Anisotropic two-mode Rabi model with a Kerr term: which of two sectors lies lower

A doublet (σz = ±1, σ₊ = σ₋† = |↑⟩⟨↓|) couples to untruncated oscillators a and b. In units of a's quantum,
H = a†a + b†b + σz + 0.25a†²a² + 0.3(abσ₊ + a†b†σ₋) + 0.1(a†b†σ₊ + abσ₋).
E₁ is the lowest energy among the states that H connects to |0,0,↓⟩ (no quanta in a, none in b), and E₂ the same for |1,0,↓⟩. Enclose E₂ − E₁.

Bounds are rounded outwards (lower ones down, upper ones up), and pivots are rounded down. Gaps come from the printed numbers.

First sector. abσ₊ annihilates |0,0,↓⟩, and a†b†σ₊ and a†b†σ₋ alternately generate |0,0,↓⟩, |1,1,↑⟩, |2,2,↓⟩, |3,3,↑⟩, |4,4,↓⟩, …. In this chain d(n) = ⟨n|H|n⟩ and β(n) = ⟨n−1|H|n⟩², counting sites from 0.
|2j,2j,↓⟩: d(2j) = 2j + 2j − 1 + 0.25(2j)(2j−1) = j² + 3.5j − 1, β(2j) = 0.09(2j)².
|2j+1,2j+1,↑⟩: d(2j+1) = (2j+1) + (2j+1) + 1 + 0.25(2j+1)(2j) = j² + 4.5j + 3, β(2j+1) = 0.01(2j+1)².
Thus d = −1, 3, 3.5, 8.5, 10, 16, 18.5, 25.5, … and β = 0, 0.01, 0.36, 0.09, 1.44, 0.25, 3.24, 0.49, ….

Second sector. abσ₊ annihilates |1,0,↓⟩, and a†b†σ₊ and a†b†σ₋ alternately generate |1,0,↓⟩, |2,1,↑⟩, |3,2,↓⟩, |4,3,↑⟩, |5,4,↓⟩, ….
|2j+1,2j,↓⟩: d(2j) = (2j+1) + 2j − 1 + 0.25(2j+1)(2j) = j² + 4.5j, β(2j) = 0.09(2j+1)(2j).
|2j+2,2j+1,↑⟩: d(2j+1) = (2j+2) + (2j+1) + 1 + 0.25(2j+2)(2j+1) = j² + 5.5j + 4.5, β(2j+1) = 0.01(2j+2)(2j+1).
Thus d = 0, 4.5, 5.5, 11, 13, 19.5, 22.5, 30, … and β = 0, 0.02, 0.54, 0.12, 1.8, 0.3, 3.78, 0.56, ….

In the first sector, ψ = (50, −1) has Σψ² = 2501 and Σdψ² = −2500 + 3 = −2497, and the links subtract 2(50√0.01) ≥ 10, so ⟨H⟩ ≤ (−2497 − 10)/2501 ≤ −1.002. For any weight q > 0, a link can lower the energy by at most qψ(n)² + (β/q)ψ(n−1)², by a completed square. So H ≥ diag R, with R(n) = d(n) − q(n) − β(n+1)/q(n+1) and q(0) = 0. In the second sector, q(2j) = 1.6(2j+1) and q(2j+1) = 1.6(2j+2) give, for n ≥ 1,
R(2j) = j² + 4.5j − 1.6(2j+1) − 0.00625(2j+1) = j² + 1.2875j − 1.60625,
R(2j+1) = j² + 5.5j + 4.5 − 1.6(2j+2) − 0.05625(2j+2) = j² + 2.1875j + 1.1875.
Beyond site 3, R(n) ≥ R(4) = 4.96875 ≥ x = −0.006, so there the pivots of H − x, eliminated inwards by p(n) = d(n) − x − β(n+1)/p(n+1), are at least q(n). From q(4) = 8, rounding down:
p(3): 11.006 − 1.8/8 → 10.781
p(2): 5.506 − 0.12/10.781 → 5.494
p(1): 4.506 − 0.54/5.494 → 4.407
p(0): 0.006 − 0.02/4.407 → 0.001
All are positive, so E₂ ≥ −0.006 > −1.002 ≥ E₁.

Conversely, for E₂, ψ = (50, −2) has Σψ² = 2504 and Σdψ² = 18 = 18, and the links subtract 2(100√0.02) ≥ 28.2, so ⟨H⟩ ≤ (18 − 28.2)/2504 ≤ −0.004. For E₁, q(2j) = 2(2j) and q(2j+1) = 2(2j+1) give
R(2j) = j² + 3.5j − 1 − 2(2j) − 0.005(2j+1) = j² − 0.51j − 1.005,
R(2j+1) = j² + 4.5j + 3 − 2(2j+1) − 0.045(2j+2) = j² + 0.41j + 0.91.
Beyond site 3, R(n) ≥ R(4) = 1.975 ≥ x = −1.004, and from q(4) = 8:
p(3): 9.504 − 1.44/8 → 9.324
p(2): 4.504 − 0.09/9.324 → 4.494
p(1): 4.004 − 0.36/4.494 → 3.923
p(0): 0.004 − 0.01/3.923 → 0.001
Hence 0.996 ≤ E₂ − E₁ ≤ −0.004 + 1.004 = 1.

With more digits, and the two gaps' sum relative to the splitting of about 0.998:
last site kept | E₁ | E₂ | both gaps/splitting | decided | time
1 | [−1.002556, −1.002498] | [−0.00456, −0.00444] | 1.8e-4 | yes | 6 ms
2 | [−1.00254951, −1.00254933] | [−0.00453916, −0.00453881] | 5.3e-7 | yes | 8 ms
3 | [−1.0025494447, −1.0025494424] | [−0.0045390181, −0.0045390138] | 6.6e-9 | yes | 9 ms
So 0.9980104243 ≤ E₂ − E₁ ≤ 0.9980104309 from the last row, against 1 without the coupling. The last row's upper states have ⟨a†a⟩ ≈ 6.73e-4, ⟨b†b⟩ ≈ 6.73e-4 and ⟨σz⟩ ≈ −0.999, against ⟨a†a⟩ ≈ 1.00, ⟨b†b⟩ ≈ 0.00107 and ⟨σz⟩ ≈ −0.998 (uncertified).

With the couplings scaled by λ:
λ | E₂ − E₁
0.25 | [0.9998, 0.9999]
0.5 | [0.9995, 0.9996]
0.75 | [0.9988, 0.9989]
1 | [0.9980, 0.9981]
1.25 | [0.9968, 0.9969]
1.5 | [0.9953, 0.9954]
2 | [0.9914, 0.9915]